Three proposed lower bounds for Ge⁸⁺

In atomic units and in the continuum, 24 electrons around a fixed charge 32 have H = Σ (pᵢ²/2 − 32/rᵢ) + Σ 1/rᵢⱼ, with 276 pairs. E is the lowest energy.
Test these claims.
(a) The repulsion is at least the Hartree energy, and so at least its tangent at a cloud with potential 24(1/r − 6.9/(e^(6.9r) − 1)), whose self-energy is below 24²·6.9/7. The screened levels sum to at least −1571.4, so E ≥ −1571.4 − 24²·6.9/7.
(b) Bazley's projection gives a pair a repulsion of at least 512/35, from ⟨r₁₂⟩ = 35/512. With 276 pairs added to the bare shells, E ≥ −512·(2 + 8/4 + 14/9) + 276·512/35.
(c) 1/rᵢⱼ ≥ 1/(rᵢ + rⱼ) ≥ (1/rᵢ + 1/rⱼ)/4 reduces the nuclear charge by 23/4, and filling shells gives E ≥ −26.25²·(2 + 8/4 + 14/9)/2.

Final and intermediate bounds are rounded outwards (lower ones down, upper ones up) unless marked otherwise, with their coefficients rounded in the safe direction. The gap comes from the printed bounds.

1. A trial state. For this bound, take the filling 1s² 2p⁶ 2s² 3d¹⁰ 3s² 3p², which needn't be the atom's own. Average over determinants and drop exchange. By Newton's theorem each pair repels by at most ⟨1/r⟩ of its later member, so each subshell sees a point charge Z* and can be hydrogenic. Within a nodeless one there is a further factor 1 − C(4n, 2n)/16ⁿ, at most 5/8 for 1s, 0.73 for 2p and 0.78 for 3d. Some combination of hydrogenic 2p and 3p is orthogonal to the 2p already chosen, and serves as 3p with energy at most −Z*²/18; likewise for 2s and 3s.
1s²: Z* = 32 − 5/16 = 31.6875, energy −2·31.6875²/2 ≤ −1004
2p⁶: Z* = 32 − 2 − 2.5·0.73 = 28.175, energy −6·28.175²/8 ≤ −595
2s²: Z* = 32 − 8 − 0.5 = 23.5, energy −2·23.5²/8 ≤ −138
3d¹⁰: Z* = 32 − 10 − 4.5·0.78 = 18.49, energy −10·18.49²/18 ≤ −189
3s²: Z* = 32 − 20 − 0.5 = 11.5, energy −2·11.5²/18 ≤ −14
3p²: Z* = 32 − 22 − 0.5 = 9.5, energy −2·9.5²/18 ≤ −10
The sum gives E ≤ −1950.

2. A bound that holds. The bare shells give −512·(2 + 8/4 + 14/9) ≥ −2845. Let v = δ/(e^(δr) − 1). Lowering the centrifugal 1/r² to v² + δv makes −32v solvable (Eckart), with levels −(32/n − nδ/2)²/2 for all ℓ < n. Once n²δ ≥ 64 a level counts as 0, which is higher. Their filled sum is at least
S = −(32 − δ/2)² − 4(16 − δ)² − 7(32/3 − 3δ/2)² = −25600/9 + 384δ − 20δ².
A cloud with potential Q(1/r − v) turns p²/2 − 32/r into Q/32 of the screened operator plus 1 − Q/32 of the bare one, and each is filled separately. The kernel (1 − e^(−μr))/r < 1/r is positive definite, and completing its square about a potential u(r)/r with u(0) = 0 gives Σ 1/rᵢⱼ ≥ Σ u(rᵢ)/rᵢ − ½∫(u′² + u″²/μ²)dr − 12μ. For u = Q(1 − rv) the integral term is Q²(δ + δ³/(5μ²))(15 − π²)/36, and (15 − π²)/36 < 1/7. The rows show the best Q from a scan of integers, and one other.
Q = 24, μ = 1.4δ: E ≥ (3/4)S − (1/4)·2845 − (576/7 + 576/(35·1.4²) + 24·1.4/2)δ ≥ −2845 + 180.5δ − 15δ², at least −2302 for δ = 6.
Q = 27, μ = 1.5δ: E ≥ (27/32)S − (5/32)·2845 − (729/7 + 729/(35·1.5²) + 24·1.5/2)δ ≥ −2845 + 192.6δ − 16.88δ², at least −2296 for δ = 5.7.

3. The claims.
(a) comes to about −2139, which the bounds here don't decide. The argument fails. The Hartree energy counts 24²/2 pairs where there are 276, and knows nothing of exchange or correlation. Step 2 pays for that through μ.
(b) comes to 1193 (rounded down), and is false: the trial state lies at least 3143 below it. The projection only counts pairs with both electrons in 1s, and at most one of the 276 is there.
(c) comes to −1915 (rounded down), and is false: the trial state lies at least 35 below it. The second inequality is reversed: at the radii 1/32 and 9/32 its sides are 3.20 and 8.89.

Result: −2296 ≤ E ≤ −1950. The gap is 17.7% of the trial state's total binding, 1950.